The saturation field of the spin-1 Heisenberg diamond chain

Each cell n ∈ ℤ has spins aₙ, bₙ and cₙ of length 1 (ħ = 1), and

H = H₀ − h Sᶻ_total, with H₀ = Σₙ [aₙ·bₙ + aₙ·cₙ + bₙ·aₙ₊₁ + cₙ·aₙ₊₁ + bₙ·cₙ].

Bracket h_sat, the least h at which the polarized state is a ground state.

Upper bounds are rounded up, after adding a tiny safety margin.

The polarized state has ⟨H₀⟩ = 5 per cell. A magnon (one spin lowered by a step) of momentum k costs an eigenvalue of h + T, where the Hermitian matrix T has

T_aa = −4, T_bb = −3, T_cc = −3, T_ab = 1 + e^(−ik), T_ac = 1 + e^(−ik), T_bc = 1.

With u = cos k, det(h + T) = (h − 4)(h² − 6h − 4u + 4). This is h(h − 6)(h − 4) at k = 0 and (h − 2)(h − 4)² at k = π. Over all k, the largest root in h occurs at k = 0. Below it a magnon lowers the energy, so h_sat ≥ h₁ = 6, where det(h + T) = −8(u − 1).

For each spin let ν = s − Sᶻ and β = S⁺/√(2s). Then, summing the quadratic form over sites, H = const + β†(h + T)β + V, with

V = Σₙ [ν(aₙ)ν(bₙ) + ν(aₙ)ν(cₙ) + ν(bₙ)ν(aₙ₊₁) + ν(cₙ)ν(aₙ₊₁) + ν(bₙ)ν(cₙ) + (h − 4) ν(aₙ)(ν(aₙ) − 1)/2 + (h − 3) ν(bₙ)(ν(bₙ) − 1)/2 + (h − 3) ν(cₙ)(ν(cₙ) − 1)/2].

At h = 6, with |A|² = A†A, β†(h + T)β = Σₙ [(1/6) |a⁺ₙ + 3b⁺ₙ + c⁺ₙ + a⁺ₙ₊₁|² + (1/12) |a⁺ₙ + 4c⁺ₙ + a⁺ₙ₊₁|² + (1/4) |a⁺ₙ − a⁺ₙ₊₁|²]. Every part is nonnegative at h₁, so h_sat = h₁ exactly.

For comparison, H is the sum of the translates of

K = a₁·b₁ + a₁·c₁ + b₁·a₂ + c₁·a₂ + b₁·c₁ − h[(1/2) (aᶻ₁ + aᶻ₂) + bᶻ₁ + cᶻ₁],

whose polarized state lies below all its states with 1, 2, 3 and 4 magnons beyond h ≈ 6.00000, 5.414, 4.878 and 4.406 respectively (no larger number needs more than the highest of these), so h_sat ≤ 6.00001.

With coupling g on bₙ·cₙ, the cluster c₁…b₃ confirms each h₁ as h_sat to 0.00001:

g | h₁ | reached at
−1 | 6 | k = 0
0.25 | 6 | k = 0
0.5 | 6 | k = 0
1.5 | 6 | k = 0
2 | 6 | every k
3 | 8 | every k